Ground-space overlaps and the gap of a qutrit chain with a matrix-product ground state

On an infinite chain with the states |0⟩, |1⟩, |2⟩, Ω has amplitudes ⋯A(s₁)A(s₂)⋯, where
A(0) = [[1,−1], [2,−1]]
A(1) = [[1,1], [−1,1]]
A(2) = [[1,−1], [−1,2]]
In H = Σhᵢ, each h projects 2 adjacent sites on the kernel of their density matrix in Ω. Bound the bulk gap Δ.

All bounds are rounded outwards (lower ones down, upper ones up). Percentages come from the printed bounds.

The entries of A(s₁)A(s₂) give the 2-site states that occur in Ω:
(1,1): −|00⟩ + 2|01⟩ + 2|02⟩ + 3|10⟩ − |20⟩ + 2|21⟩ + 2|22⟩
(1,2): −3|02⟩ − 2|10⟩ + 2|11⟩ + |12⟩ − 3|22⟩
(2,1): 3|01⟩ + 3|02⟩ + |10⟩ − 2|11⟩ − 2|12⟩ + 3|20⟩ − 3|21⟩ − 3|22⟩
(2,2): −|00⟩ + |01⟩ − 4|02⟩ + 3|12⟩ − |20⟩ + |21⟩ + 5|22⟩
They span 4 of 9 dimensions. Products of length 2 span all 2×2 matrices and 3 sites have exactly 4 zero-energy states. So on any longer stretch those differ only by their end indices, and Ω is the infinite chain's only one.

Lower bounds. Let εₘ be the least nonzero level of m consecutive terms with open ends. Terms more than 1 apart commute, so their products are ≥ 0, and ‖h‖ ≤ 1. Squaring the block and adding its translates, as Knabe did, then gives Δ ≥ (mεₘ − 1)/(m − 1), which no length below makes positive. Gosset and Mozgunov's weights j(m + 1 − j) on the terms give (35/32)(ε₅ − 1/7) at m = 5. A semidefinite program also finds a γ for which H² − γH splits into positive m-term pieces and positive distant products, so Δ ≥ γ.
m | largest matrix | εₘ ≥ | Gosset–Mozgunov | unknowns in the program | γ | seconds
2 | 27 | 0.2155 | none | 15 | fails (≈ −0.075) | 0.02
3 | 81 | 0.1805 | none | 276 | 0.1057 | 0.1
4 | 243 | 0.1589 | none | 3003 | 0.10922 | 9.8
5 | 729 | 0.1456 | 0.003 | – | not run | 0.6

The transfer map E(X) = ΣA(s)XA(s)ᵀ is [[3,−1,−1,3], [0,2,−2,0], [0,−2,2,0], [6,−5,−5,6]] on X₁₁,X₁₂,X₂₁,X₂₂. From x²(x − 4)(x − 9) = 0 its top eigenvalue is λ = 9, with left eigenvector L = [[3,−2], [−2,3]] and right R = diag(1, 2). The next in modulus is 4, so the correlation length is 1.23.

Inner products of n-site ground states are entries of Eⁿ:
E²: [[27,−18,−18,27], [0,8,−8,0], [0,−8,8,0], [54,−36,−36,54]]
E³: [[243,−162,−162,243], [0,32,−32,0], [0,−32,32,0], [486,−324,−324,486]]
E⁴: [[2187,−1458,−1458,2187], [0,128,−128,0], [0,−128,128,0], [4374,−2916,−2916,4374]]
E⁵: [[19683,−13122,−13122,19683], [0,512,−512,0], [0,−512,512,0], [39366,−26244,−26244,39366]]
They fix δ = ‖G_XY G_YZ − G_XYZ‖, where G projects on the zero-energy states of adjacent stretches X, Y, Z. Following Fannes, Nachtergaele and Werner, cover the chain by blocks XY of m terms, s = |X| = |Z| sites apart. Each is at least εₘ(1 − G), and those projectors add up to an operator with gap at least 1 − 2δ. Averaging over the s placements gives Δ ≥ (s/m)εₘ(1 − 2δ):
2+1+2 sites: δ ≤ 0.745, no bound
2+2+2 sites: δ ≤ 0.271, Δ ≥ (2/3)·0.1805·0.458 ≥ 0.0551
3+2+3 sites: δ ≤ 0.28, Δ ≥ (3/4)·0.1589·0.44 ≥ 0.0524
3+3+3 sites: δ ≤ 0.124, Δ ≥ (3/5)·0.1456·0.752 ≥ 0.0656
Nachtergaele's martingale method instead sorts an excitation by the leftmost site Z at which it leaves the ground space. If YZ has n sites and m terms, X is infinite and δ√n < 1, then Δ ≥ εₘ(1 − δ√n)²/m:
∞+2+1 sites: δ ≤ 0.254, δ√3 ≤ 0.44, Δ ≥ 0.2155·0.56²/2 ≥ 0.0337
∞+3+1 sites: δ ≤ 0.113, δ√4 ≤ 0.226, Δ ≥ 0.1805·0.774²/3 ≥ 0.0360
∞+4+1 sites: δ ≤ 0.0498, δ√5 ≤ 0.112, Δ ≥ 0.1589·0.888²/4 ≥ 0.0313
∞+5+1 sites: δ ≤ 0.0222, δ√6 ≤ 0.055, Δ ≥ 0.1456·0.945²/5 ≥ 0.0260

One site has density matrix [[11,−9,−7], [−9,14,12], [−7,12,56]]/81. A single mode Σₓe^(ikx)(Oₓ − ⟨O⟩)Ω is orthogonal to Ω, so Δ is at most its energy f/S, where f and S are the Fourier sums over all x of ⟨O₀†HOₓ⟩ and of the connected Cₓ = ⟨O₀†Oₓ⟩. Cₓ and S come from unrounded values:
O | ⟨O⟩ | C₀, C₁, C₂ | f | k | S | Δ ≤
|0⟩⟨0| | 11/81 | 770/6561, −40/6561, 40/6561 | 0.132 − (29/3357) cos k | π | 310/2187 | 0.993
|0⟩⟨1| | −1/9 | 13/81, 4/729, 1/243 | 0.199 − (70/3357) cos k | 0 | 671/3645 | 0.968
|0⟩⟨2| | −7/81 | 0.684, 194/6561, 166/6561 | 0.7855 − (40/373) cos k | 0 | 0.8331 | 0.815
|1⟩⟨0| | −1/9 | 10/81, 4/729, 1/243 | 668/3357 − 0.00976 cos k | 0 | 536/3645 | 1.29
|1⟩⟨1| | 14/81 | 938/6561, 128/6561, 16/6561 | 661/3357 + (50/3357) cos k | 0 | 0.187 | 1.14
|1⟩⟨2| | 4/27 | 488/729, 8/243, 20/729 | 0.7365 − 0.05355 cos k | 0 | 608/729 | 0.819
|2⟩⟨0| | −7/81 | 842/6561, 194/6561, 166/6561 | 0.0945 + (32/3357) cos k | 0 | 0.278 | 0.375
|2⟩⟨1| | 4/27 | 110/729, 8/243, 20/729 | 0.105 + (61/3357) cos k | 0 | 230/729 | 0.391
|2⟩⟨2| | 56/81 | 0.213, 347/6561, 130/6561 | 0.157 + (211/3357) cos k | 0 | 0.359 | 0.613
Optimizing a plane wave of one tensor that replaces the A's on 1, 2, 3, 4, 5 sites (8, 24, 72, 216, 648 parameters, 3 s) gives Δ ≤ 0.1134, 0.11012, 0.10993, 0.10991, 0.10990 at k = 0.

So 0.10922 ≤ Δ ≤ 0.10990, a width of 0.62% of the upper bound. Overlapping blocks reach 60% of the upper bound, and the martingale method 33%.